Sturmian bounds for Be₂He₂H₂¹³⁺ as an evenly spaced chain

Nuclei 1–6, of charges 2, 1, 4, 4, 1, 2, are fixed on the z axis at 0, 0.6, 1.2, 1.8, 2.4 and 3. An electron in ℝ³, at distances r₁, …, r₆ from them, has H = −½Δ − 2/r₁ − 1/r₂ − 4/r₃ − 4/r₄ − 1/r₅ − 2/r₆ in atomic units. We enclose its ground energy E.

Bounds are rounded outwards (lower ones down, upper ones up), and the ratios Mv/v up for E's lower bound and down for its upper one. Gaps and percentages of −E come from the printed bounds.

The point group D∞h makes the sites within {1,6}, {2,5} and {3,4} equivalent. The table gives the distances Rᵢⱼ, the potential of the other charges Zⱼ, and ⟨H⟩ (rounded up) in each nucleus's own 1s orbital. Distances, overlaps and matrices are shown rounded, but used unrounded.
site | to 1 | to 2 | to 3 | to 4 | to 5 | to 6 | Σ Zⱼ/Rᵢⱼ | 1s energy
1 | 0 | 0.6 | 1.2 | 1.8 | 2.4 | 3 | 8.31 | −9.87
2 | 0.6 | 0 | 0.6 | 1.2 | 1.8 | 2.4 | 14.7 | −9.67
3 | 1.2 | 0.6 | 0 | 0.6 | 1.2 | 1.8 | 11.9 | −19.7
Site 3 gives E ≤ −19.7, and merging all 14 units of charge gives E ≥ −98.

In the inner product of −½Δ + k²/2, k/rᵢ = Σₙ Pᵢₙ/n, where Pᵢₙ projects on the n² Sturmians of shell n about site i (hydrogen orbitals, all with exponent k). So H ≥ −k²/2 exactly when K = Σ ZᵢPᵢₙ/n is at most k (Birman–Schwinger). Past shell N, replacing 1/n by 1/(N+1) raises K and gives a lower bound on E, while replacing it by 0 gives an upper bound. As Σₙ Pᵢₙ = 1, either leaves a finite matrix.

For N = 1, K ≤ 7 + ½Σ ZᵢPᵢ₁, and that sum's nonzero eigenvalues are those of Mᵢⱼ = S(Rᵢⱼ)Zⱼ, with the overlap S(R) = (1+kR)e^(−kR). For a positive v, the top one lies between the least and greatest (Mv)ᵢ/vᵢ (Collatz–Wielandt). At k = 9.2, S(0.6) = 0.026 and the rest are under 0.0005. Here are M, with its columns summed over equivalent sites, and a v:
M | 1,6 | 2,5 | 3,4 | v | Mv/v
1 | 2.000 | 0.026 | 0.001 | 1 | 2.027
2 | 0.052 | 1.000 | 0.105 | 1 | 1.158
3 | <0.001 | 0.026 | 4.104 | 1 | 4.132
So K ≤ 7 + 4.132/2 ≤ 9.2, and E ≥ −42.32.
For the upper bound, K ≥ Σ ZᵢPᵢ₁. At k = 4.8, S(0.6) = 0.218, S(1.2) = 0.021, S(1.8) = 0.0017 and the rest are under 0.0005. With v = 1 on {3,4} alone the least ratio is 4.871. So K reaches 4.871 ≥ 4.8, and E ≤ −11.52.

More shells, with k tuned, give these bounds in interval arithmetic. Only functions invariant under D∞h are needed, as the ground state is positive.
N | functions | tail 14/(N+1) | lower | upper | gap/(−E) | time
1 | 3 | 7 | −41.1 | −11.9 | 137% | 30 ms
2 | 9 | 14/3 | −28.6 | −15.0 | 64% | 20 ms
3 | 18 | 7/2 | −24.6 | −17.1 | 35% | 20 ms
4 | 30 | 14/5 | −23.0 | −18.3 | 22% | 30 ms
6 | 63 | 2 | −21.9 | −20.1 | 8.5% | 30 ms
8 | 108 | 14/9 | −21.53 | −20.89 | 3.0% | 40 ms
12 | 234 | 14/13 | −21.39 | −21.19 | 0.94% | 0.1 s
16 | 408 | 14/17 | −21.344 | −21.255 | 0.42% | 0.2 s
20 | 630 | 2/3 | −21.330 | −21.280 | 0.23% | 0.5 s
From N = 12 to 20 the gap falls like N^−2.7. The upper bound passes site 3's −19.7 by N = 6. An uncertified Ritz calculation in 348 Gaussians gives −21.311.

A cut only misprices the weight beyond it. Here, uncertified, are the N = 20 trial state's weights ⟨Pᵢₙ⟩ in percent, the Gaussians' ⟨1/rᵢ⟩ = −∂E/∂Zᵢ, and the same derivative of the N = 2 lower bound.
site | n=1 | 2 | 3 | 4 | 5 | 6 | 7 | 8 | n>8 | ⟨1/rᵢ⟩ | at N=2
1 | <0.1 | 0.1 | 1.2 | 5.8 | 15.8 | 23.1 | 19.0 | 11.0 | 24.0 | 0.685 | 2.25
2 | 1.2 | 8.2 | 23.1 | 27.4 | 17.1 | 8.4 | 4.0 | 2.5 | 8.1 | 1.20 | 2.29
3 | 47.9 | 23.8 | 16.3 | 6.1 | 2.2 | 1.0 | 0.7 | 0.4 | 1.6 | 3.10 | 4.67
So ⟨−½Δ⟩ ≈ −21.31 + 4×0.685 + 2×1.20 + 8×3.10 ≈ 8.6. Cutting only some sites from 20 shells to 2 drops the lower bound from −21.33 to −25.21 for {1,6} (18% of −E), −22.27 for {2,5} (4.4%) and −22.14 for {3,4} (3.8%).

Taking one nucleus away, with the others fixed, releases its repulsion less the rise in E:
removed | N | new E | repulsion lost | net energy released
1 | 16 | [−19.983, −19.924] | [16.611, 16.612] | [15.20, 15.32]
2 | 16 | [−20.189, −20.104] | [14.722, 14.723] | [13.49, 13.64]
3 | 16 | [−13.353, −13.258] | [47.777, 47.778] | [39.70, 39.86]
Losing nucleus 3 provably releases most among these.